Freezing one spin at a time: a lower bound for a C₁₂H₁₀ hydrocarbon with one square and one pentagon in the Hubbard model

The molecule is C₁₂H₁₀, with the SMILES C=CC1=C2C(=C)C(=C)C=C2C1=C. Its 12 carbons, numbered in that order, have one π orbital each, and the 13 bonds are 1–2–3–4–5–6, 7–8, 9–10–11–12, 3–11, 4–10, 5–7 and 7–9. The Hamiltonian is H = −t Σ hᵢⱼ + U Σ nᵢ↑nᵢ↓, where hᵢⱼ = Σσ (c†ᵢσ cⱼσ + h.c.) hops along a bond. Here t = 1 and U = 4, so energies are in units of t.

We bound E₀, the lowest energy of this finite lattice model with 12 π electrons, from below using only 12×12 matrices.

Bounds are rounded outwards (lower ones down, upper ones up), unless marked “about”. Gaps and percentages come from the printed numbers.

The Hückel levels are −2.569, −1.804, −1.264, −1, −0.643, −0.275, 0.322, 0.464, 1, 1.321, 1.996 and 2.452, so 12 free electrons close a shell below a gap of 0.597. Minimizing the one-body part and the interaction separately gives about −15.11. From above, the best determinant found, which breaks spin symmetry with |n↑ − n↓| up to 0.88, gives −5.558 and a Lanczos vector of spin 0 over 853,776 determinants gives E₀ ≤ −7.000, a correlation energy of 1.442.

Every multiplet has a state with six electrons of each spin. Write H = H↑ + H↓, where H↑ has the up spins' one-body terms and half of the interaction. The down electrons don't move in H↑ (a Falicov–Kimball model), so its minimum is found by freezing them on six atoms, raising those by 2, and filling the lowest six levels. H↓ has the same minimum. There are 924 patterns, and all were bounded in interval arithmetic in 0.05 s. These are the lowest eight and the highest two. A bond is cut if just one of its ends holds a frozen electron.

frozen on | equivalent patterns | bonds cut | moving electrons there | energy ≥
{2, 4, 6, 8, 9, 11} | 1 | 12 | 1.05 | −3.9989
{1, 3, 5, 7, 10, 12} | 1 | 12 | 1.04 | −3.9648
{1, 3, 6, 7, 10, 12} | 1 | 12 | 1.04 | −3.9626
{1, 3, 5, 8, 10, 12} | 1 | 12 | 1.04 | −3.9498
{2, 4, 5, 8, 9, 11} | 1 | 12 | 1.03 | −3.9261
{2, 4, 6, 7, 9, 11} | 1 | 12 | 1.03 | −3.9128
{1, 3, 5, 8, 9, 12} | 1 | 11 | 1.08 | −3.8769
{1, 3, 5, 8, 9, 11} | 1 | 11 | 1.07 | −3.8425
{3, 4, 7, 8, 9, 10} | 1 | 5 | 1.44 | −2.7337
{1, 2, 3, 4, 9, 10} | 1 | 4 | 1.60 | −2.7058

With {2, 4, 6, 8, 9, 11} frozen, the filled levels are −1.859, −1.262, −0.621, −0.229, −0.182 and 0.155, and the next is 2.045. No pattern cuts more than its 12 bonds. Before rounding, the filled levels add up to the table's first energy, so E₀ ≥ 2×(−3.9989) = −7.9978. That closes 88% of the distance from −15.11 to the upper bound and leaves 69% of the correlation energy.

Nothing yet makes the frozen and the moving electrons share one density, as the two spins do at Sᶻ = 0 in any multiplet. Adding Σ wᵢ(nᵢ↑ − nᵢ↓) to H↑ and subtracting it from H↓ leaves H unchanged, and keeps the halves mirror images. A moving electron now pays wᵢ and a frozen one −wᵢ. The table gives densities per spin and atom for the pattern above, each rounded on its own, and tuned values of w, with w₁ = 0.

atom | frozen | moving | trial state | w
1 | 0 | 0.88 | 0.50 | 0
2 | 1 | 0.20 | 0.50 | 0
3 | 0 | 0.81 | 0.50 | −0.01
4 | 1 | 0.21 | 0.50 | 0.01
5 | 0 | 0.78 | 0.50 | −0.14
6 | 1 | 0.13 | 0.50 | −0.17
7 | 0 | 0.78 | 0.50 | −0.12
8 | 1 | 0.13 | 0.50 | −0.16
9 | 1 | 0.19 | 0.50 | 0.01
10 | 0 | 0.80 | 0.50 | −0.06
11 | 1 | 0.21 | 0.50 | −0.11
12 | 0 | 0.89 | 0.50 | −0.1

lowest patterns now | bonds cut | filled levels' sum ≥ | Σw over the pattern | energy ≥
{2, 4, 6, 8, 9, 11} | 12 | −4.4093 | −0.42 | −3.9893
{2, 4, 6, 7, 9, 11} | 12 | −4.3629 | −0.38 | −3.9829
{2, 4, 5, 8, 9, 11} | 12 | −4.3719 | −0.39 | −3.9819
{1, 3, 5, 7, 10, 12} | 12 | −4.4012 | −0.43 | −3.9712
{1, 3, 5, 8, 9, 12} | 11 | −4.3171 | −0.4 | −3.9171
{1, 3, 6, 7, 10, 12} | 12 | −4.3701 | −0.46 | −3.9101

So E₀ ≥ 2×(−3.9893) = −7.9786, and the gap shrinks by 2%, to 68% of the correlation energy. For other U and electron numbers N the same steps give:

U | N | a lowest pattern at w = 0 | bonds cut | E₀ ≥ | with tuned w | E₀ ≤ (determinant)
−4 | 12 | {1, 3, 5, 7, 10, 12} | 12 | −31.998 | −31.961 | −29.584
0.5 | 12 | {2, 4, 6, 8, 9, 11} | 12 | −13.729 | −13.729 | −13.608
2 | 12 | {2, 4, 6, 8, 9, 11} | 12 | −10.653 | −10.614 | −9.214
8 | 12 | {2, 4, 6, 8, 9, 11} | 12 | −5.113 | −5.102 | −2.939
16 | 12 | {2, 4, 6, 8, 9, 11} | 12 | −2.853 | −2.851 | −1.492
4 | 10 | {1, 3, 6, 8, 12} | 7 | −10.606 | −9.694 | −7.443
4 | 14 | {2, 5, 7, 8, 9, 10, 11} | 7 | −2.257 | −1.737 | 0.437